Three lower bounds compared for a quartic single well

(a) A particle on the line has H = −d²/dx² + V with V = x⁴ + x³/2 + x (ħ²/2m = 1). E₀ is its lowest energy. Bound E₀ by a solvable potential, by a factorization and by Temple's inequality.
(b) As in (a), with V = x⁴ + x³/2 + 4x.

Bounds are rounded outwards (lower ones down, upper ones up), and energy variances are rounded up. Gaps, percentages and ratios of misses come from the rounded numbers as printed.

(a) The harmonic potential V₀ = x² + 6x/5 has levels eₙ = (2n + 1) − 9/25. Since
  V − V₀ + 17/50 = x⁴ + x³/2 − x² − x/5 + 17/50 = (x² + x/4 − 11/20)² + (3/80)(x + 1)² ≥ 0
min–max gives E₀ ≥ 16/25 − 17/50 = 3/10.

For real W(x), integrating ‖ψ′ + Wψ‖² by parts gives H = A†A + U, with A = d/dx + W and U = V + W′ − W². As A†A ≥ 0, E₀ ≥ inf U, and a number lies under U if the difference can be written with no negative term. With W = kx² + bx + a, U = (1 − k²)x⁴ + (1/2 − 2bk)x³ − (2ak + b²)x² + (−2ab + 2k + 1)x + b − a², and inf U is largest near a = 0.446, b = 0.825 and k = −0.342. For W = −2x²/5 + 4x/5 + 2/5,
  W′ = 4/5 − 4x/5 and W² = 4x⁴/25 − 16x³/25 + 8x²/25 + 16x/25 + 4/25
  U = 21x⁴/25 + 57x³/50 − 8x²/25 − 11x/25 + 16/25
  U − 89/200 = (x + 13/12)²[(21/25)(x − 17/42)² + 193/6825] + (1/624)(x − 13/30)² ≥ 0
so E₀ ≥ 89/200 = 0.445.

Let E₁ be the next level. The harmonic potential V₀ = 9x²/4 + 3x/2 has levels eₙ = (3/2)(2n + 1) − 1/4. Since
  V − V₀ + 3/2 = x⁴ + x³/2 − 9x²/4 − x/2 + 3/2 = (x² + x/4 − 7/6)² + (1/48)(x + 2)² + 1/18 ≥ 0
min–max gives E₁ ≥ 17/4 − 3/2 = 11/4. If E₁ ≥ ρ, then (H − E₀)(H − ρ) ≥ 0, so a state of mean energy η < ρ and variance σ² gives Temple's bounds η − σ²/(ρ − η) ≤ E₀ ≤ η.

For ψ = φ = e^(−3(x + 1/3)²/4), (H − 1)ψ = (x⁴ + x³/2 − 9x²/4 − x/2 + 1/4)φ. Averaging over the normalized φ², x is Gaussian with mean −1/3 and variance 1/3, so ⟨x⟩ = −1/3, ⟨x²⟩ = 4/9, ⟨x³⟩ = −10/27, ⟨x⁴⟩ = 46/81, ⟨x⁵⟩ = −166/243, ⟨x⁶⟩ = 856/729, ⟨x⁷⟩ = −3844/2187 and ⟨x⁸⟩ = 21820/6561. Then
  (ψ, (H − 1)ψ) = ⟨x⁴ + x³/2 − 9x²/4 − x/2 + 1/4⟩ = 46/81 − 5/27 − 1 + 1/6 + 1/4 = −65/324
  ‖(H − 1)ψ‖² = ⟨x⁸ + x⁷ − 17x⁶/4 − 13x⁵/4 + 81x⁴/16 + 5x³/2 − 7x²/8 − x/4 + 1/16⟩ = 21820/6561 − 3844/2187 − 3638/729 + 1079/486 + 23/8 − 25/27 − 7/18 + 1/12 + 1/16 = 52891/104976
so η = 1 − 65/324 = 259/324 and σ² = 52891/104976 − (65/324)² < 0.464. Thus E₀ ≥ 259/324 − 0.464/(11/4 − 259/324) > 0.561.

So 0.561 ≤ E₀ ≤ 0.800, a gap of 17% of the zero-point energy (1.41). Numerically (uncertified) E₀ ≈ 0.7617. On the same scale the lower bounds 0.300, 0.445 and 0.561 miss it by 33%, 22% and 14%, and the upper by 2.7%. Here Temple's inequality comes 0.3167/0.2007 ≈ 1.6 times closer than the factorization.

(b) The harmonic potential V₀ = 9x²/4 + 9x/2 has levels eₙ = (3/2)(2n + 1) − 9/4. Since
  V − V₀ + 3/2 = x⁴ + x³/2 − 9x²/4 − x/2 + 3/2 = (x² + x/4 − 7/6)² + (1/48)(x + 2)² + 1/18 ≥ 0
min–max gives E₀ ≥ −3/4 − 3/2 = −9/4.

With W = bx² + a, U = (1 − b²)x⁴ + x³/2 − 2abx² + (2b + 4)x − a², and inf U is largest near a = 0.882 and b = −0.976. For W = 13/15 − 29x²/30,
  W′ = −29x/15 and W² = 841x⁴/900 − 377x²/225 + 169/225
  U = 59x⁴/900 + x³/2 + 377x²/225 + 31x/15 − 169/225
  U + 8/5 = (x + 1)²[(59/900)(x + 166/59)² + 292/885] + 7x²/300 ≥ 0
so E₀ ≥ −8/5 = −1.6.

With the same comparison to V₀ = 9x²/4 + 9x/2, min–max gives E₁ ≥ 9/4 − 3/2 = 3/4.

For ψ = φ = e^(−5(x + 1)²/4), (H + 1)ψ = (x⁴ + x³/2 − 25x²/4 − 17x/2 − 11/4)φ. Averaging over the normalized φ², x is Gaussian with mean −1 and variance 1/5, so ⟨x⟩ = −1, ⟨x²⟩ = 6/5, ⟨x³⟩ = −8/5, ⟨x⁴⟩ = 58/25, ⟨x⁵⟩ = −18/5, ⟨x⁶⟩ = 148/25, ⟨x⁷⟩ = −256/25 and ⟨x⁸⟩ = 2316/125. Then
  (ψ, (H + 1)ψ) = ⟨x⁴ + x³/2 − 25x²/4 − 17x/2 − 11/4⟩ = 58/25 − 4/5 − 15/2 + 17/2 − 11/4 = −23/100
  ‖(H + 1)ψ‖² = ⟨x⁸ + x⁷ − 49x⁶/4 − 93x⁵/4 + 401x⁴/16 + 207x³/2 + 853x²/8 + 187x/4 + 121/16⟩ = 2316/125 − 256/25 − 1813/25 + 837/10 + 11629/200 − 828/5 + 2559/20 − 187/4 + 121/16 = 1551/2000
so η = −1 − 23/100 = −123/100 and σ² = 1551/2000 − (23/100)² = 3613/5000. Thus E₀ ≥ −123/100 − (3613/5000)/(3/4 + 123/100) = −1579/990 > −1.595.

So −1.595 ≤ E₀ ≤ −1.230, a gap of 16% of the zero-point energy (2.30). Numerically (uncertified) E₀ ≈ −1.3071. On the same scale the lower bounds −2.250, −1.600 and −1.595 miss it by 41%, 13% and 13%, and the upper by 3.4%.